Anticommuting sets for the transverse-field Ising model on a wheel with five spokes

Each site has a spin ½ with Pauli matrices X, Y, Z, and a string is a product of these. Enclose the lowest eigenvalue E₀ of
  (a) H = −Z₁Z₂ − Z₁Z₅ − Z₁Z₆ − Z₂Z₃ − Z₂Z₆ − Z₃Z₄ − Z₃Z₆ − Z₄Z₅ − Z₄Z₆ − Z₅Z₆ − 2X₁ − 2X₂ − 2X₃ − 2X₄ − 2X₅ − 2X₆
  (b) H = −2Z₁Z₂ − 2Z₁Z₅ + Z₁Z₆ − 2Z₂Z₃ + Z₂Z₆ − 2Z₃Z₄ + Z₃Z₆ − 2Z₄Z₅ + Z₄Z₆ + Z₅Z₆ − X₁ − X₂ − X₃ − X₄ − X₅ − 2X₆

Bounds are rounded outwards (lower ones down, upper ones up). Percentages come from the rounded numbers as printed.

(a) Giving each term its own lowest eigenvalue, E₀ ≥ −22. These terms anticommute:
  Z₁Z₂ with X₁, X₂
  Z₁Z₅ with X₁, X₅
  Z₁Z₆ with X₁, X₆
  Z₂Z₃ with X₂, X₃
  Z₂Z₆ with X₂, X₆
  Z₃Z₄ with X₃, X₄
  Z₃Z₆ with X₃, X₆
  Z₄Z₅ with X₄, X₅
  Z₄Z₆ with X₄, X₆
  Z₅Z₆ with X₅, X₆
A sum Σ aP of mutually anticommuting strings squares to Σ a², so it is at least −√(Σ a²). Splitting the terms into such groups,
  −2X₁ − Z₁Z₂ ≥ −√(4 + 1) = −√5
  −2X₂ − Z₂Z₃ ≥ −√(4 + 1) = −√5
  −2X₃ − Z₃Z₄ ≥ −√(4 + 1) = −√5
  −2X₄ − Z₄Z₅ ≥ −√(4 + 1) = −√5
  −2X₅ − Z₁Z₅ ≥ −√(4 + 1) = −√5
  −2X₆ − Z₁Z₆ ≥ −√(4 + 1) = −√5
  −Z₂Z₆ − Z₃Z₆ − Z₄Z₆ − Z₅Z₆ ≥ −4 (term by term)
and E₀ ≥ −4 − 6√5 ≥ −17.4165.

Putting a = ⟨P⟩ gives Σ⟨P⟩² ≤ 1 on any such set. These inequalities can be added with weights, even where the sets overlap. The weighted sets
  3 × {Z₁Z₂, X₁}
  3 × {Z₂Z₃, X₂}
  3 × {Z₃Z₄, X₃}
  2 × {Z₁Z₅, X₁}
  1 × {Z₁Z₅, X₅}
  2 × {Z₄Z₅, X₄}
  1 × {Z₄Z₅, X₅}
  3 × {Z₁Z₆, X₆}
  2 × {Z₂Z₆, X₂}
  1 × {Z₂Z₆, X₆}
  2 × {Z₃Z₆, X₃}
  1 × {Z₃Z₆, X₆}
  3 × {Z₄Z₆, X₄}
  3 × {Z₅Z₆, X₅}
add up to 3⟨Z₁Z₂⟩² + 3⟨Z₁Z₅⟩² + 3⟨Z₁Z₆⟩² + 3⟨Z₂Z₃⟩² + 3⟨Z₂Z₆⟩² + 3⟨Z₃Z₄⟩² + 3⟨Z₃Z₆⟩² + 3⟨Z₄Z₅⟩² + 3⟨Z₄Z₆⟩² + 3⟨Z₅Z₆⟩² + 5⟨X₁⟩² + 5⟨X₂⟩² + 5⟨X₃⟩² + 5⟨X₄⟩² + 5⟨X₅⟩² + 5⟨X₆⟩² ≤ 30. By Cauchy–Schwarz, with each squared coupling divided by its coefficient in that sum,
  ⟨H⟩² ≤ 30·(1/3 + 1/3 + 1/3 + 1/3 + 1/3 + 1/3 + 1/3 + 1/3 + 1/3 + 1/3 + 4/5 + 4/5 + 4/5 + 4/5 + 4/5 + 4/5) = 244,
so E₀ ≥ −2√61 ≥ −15.6205.

For an upper bound, take these blocks side by side (unnormalized, with Z = 1 on ↑):
  |↑↑⟩ + 2|↑↓⟩ + 2|↓↑⟩ + 6|↓↓⟩ on sites 1 and 2, with ⟨X₁⟩ = ⟨X₂⟩ = 28/45, ⟨Z₁⟩ = ⟨Z₂⟩ = −7/9, ⟨Z₁Z₂⟩ = 29/45
  |↑↑⟩ + 3|↑↓⟩ + 2|↓↑⟩ + 7|↓↓⟩ on sites 3 and 6, with ⟨X₃⟩ = 46/63, ⟨Z₃⟩ = −43/63, ⟨X₆⟩ = 34/63, ⟨Z₆⟩ = −53/63, ⟨Z₃Z₆⟩ = 37/63
  |↑↑⟩ + 2|↑↓⟩ + 2|↓↑⟩ + 5|↓↓⟩ on sites 4 and 5, with ⟨X₄⟩ = ⟨X₅⟩ = 12/17, ⟨Z₄⟩ = ⟨Z₅⟩ = −12/17, ⟨Z₄Z₅⟩ = 9/17
A term's mean is the product of its parts' means in the blocks. This gives ⟨H⟩ = −29/45 − (−7/9)·(−12/17) − (−7/9)·(−53/63) − (−7/9)·(−43/63) − (−7/9)·(−53/63) − (−43/63)·(−12/17) − 37/63 − 9/17 − (−12/17)·(−53/63) − (−12/17)·(−53/63) − 2·(28/45) − 2·(28/45) − 2·(46/63) − 2·(12/17) − 2·(12/17) − 2·(34/63) ≤ −13.6712.

Hence −15.6205 ≤ E₀ ≤ −13.6712, a gap of 14% of the trial energy's depth below the spectrum's mean (at 0). Numerically (uncertified) E₀ ≈ −14.1363, so the lower bound has 76% of the slack. In the numerical ground state the sets have Σ⟨P⟩² ≈ 0.82, 0.82, 0.82, 0.82, 0.82, 0.82, 0.82, 0.72, 0.89, 0.72, 0.89, 0.72, 0.89, 0.89. Equality in the bound would need, among other things, ⟨X₆⟩ ≈ 0.77, ⟨Z₁Z₂⟩ ≈ 0.64 and ⟨Z₁Z₅⟩ ≈ 0.64, where that state has 0.62, 0.51 and 0.51.

(b) Term by term, E₀ ≥ −22. Grouping the terms,
  −X₁ − 2Z₁Z₂ ≥ −√(1 + 4) = −√5
  −X₂ − 2Z₂Z₃ ≥ −√(1 + 4) = −√5
  −X₃ − 2Z₃Z₄ ≥ −√(1 + 4) = −√5
  −X₄ − 2Z₄Z₅ ≥ −√(1 + 4) = −√5
  −X₅ − 2Z₁Z₅ ≥ −√(1 + 4) = −√5
  −2X₆ + Z₁Z₆ ≥ −√(4 + 1) = −√5
  Z₂Z₆ + Z₃Z₆ + Z₄Z₆ + Z₅Z₆ ≥ −4 (term by term)
and E₀ ≥ −4 − 6√5 ≥ −17.4165.

The weighted sets
  2 × {Z₁Z₂, X₁}
  2 × {Z₂Z₃, X₂}
  2 × {Z₃Z₄, X₃}
  2 × {Z₁Z₅, X₅}
  2 × {Z₄Z₅, X₄}
  1 × {Z₁Z₆, X₆}
  1 × {Z₂Z₆, X₆}
  1 × {Z₃Z₆, X₆}
  1 × {Z₄Z₆, X₆}
  1 × {Z₅Z₆, X₆}
add up to 2⟨Z₁Z₂⟩² + 2⟨Z₁Z₅⟩² + ⟨Z₁Z₆⟩² + 2⟨Z₂Z₃⟩² + ⟨Z₂Z₆⟩² + 2⟨Z₃Z₄⟩² + ⟨Z₃Z₆⟩² + 2⟨Z₄Z₅⟩² + ⟨Z₄Z₆⟩² + ⟨Z₅Z₆⟩² + 2⟨X₁⟩² + 2⟨X₂⟩² + 2⟨X₃⟩² + 2⟨X₄⟩² + 2⟨X₅⟩² + 5⟨X₆⟩² ≤ 15. By Cauchy–Schwarz,
  ⟨H⟩² ≤ 15·(4/2 + 4/2 + 1 + 4/2 + 1 + 4/2 + 1 + 4/2 + 1 + 1 + 1/2 + 1/2 + 1/2 + 1/2 + 1/2 + 4/5) = 549/2,
so E₀ ≥ −3√122/2 ≥ −16.5681.

For an upper bound, take these blocks side by side:
  7|↑⟩ + |↓⟩ on site 1, with ⟨X₁⟩ = 7/25, ⟨Z₁⟩ = 24/25
  7|↑⟩ + |↓⟩ on site 2, with ⟨X₂⟩ = 7/25, ⟨Z₂⟩ = 24/25
  7|↑⟩ + |↓⟩ on site 3, with ⟨X₃⟩ = 7/25, ⟨Z₃⟩ = 24/25
  7|↑⟩ + |↓⟩ on site 4, with ⟨X₄⟩ = 7/25, ⟨Z₄⟩ = 24/25
  7|↑⟩ + |↓⟩ on site 5, with ⟨X₅⟩ = 7/25, ⟨Z₅⟩ = 24/25
  |↑⟩ + 5|↓⟩ on site 6, with ⟨X₆⟩ = 5/13, ⟨Z₆⟩ = −12/13
This gives ⟨H⟩ = −2·(24/25)·(24/25) − 2·(24/25)·(24/25) + (24/25)·(−12/13) − 2·(24/25)·(24/25) + (24/25)·(−12/13) − 2·(24/25)·(24/25) + (24/25)·(−12/13) − 2·(24/25)·(24/25) + (24/25)·(−12/13) + (24/25)·(−12/13) − 7/25 − 7/25 − 7/25 − 7/25 − 7/25 − 2·(5/13) = −15.816.

Hence −16.5681 ≤ E₀ ≤ −15.816, a gap of 4.8% of the trial energy's depth below the spectrum's mean (at 0). Numerically E₀ ≈ −15.8998, so the lower bound has 89% of the slack. In the ground state the sets have Σ⟨P⟩² ≈ 0.96, 0.96, 0.96, 0.96, 0.96, 0.96, 0.96, 0.96, 0.96, 0.96. Equality in the bound would need, among other things, ⟨X₁⟩ ≈ 0.45, ⟨X₂⟩ ≈ 0.45 and ⟨X₃⟩ ≈ 0.45, where that state has 0.21, 0.21 and 0.21.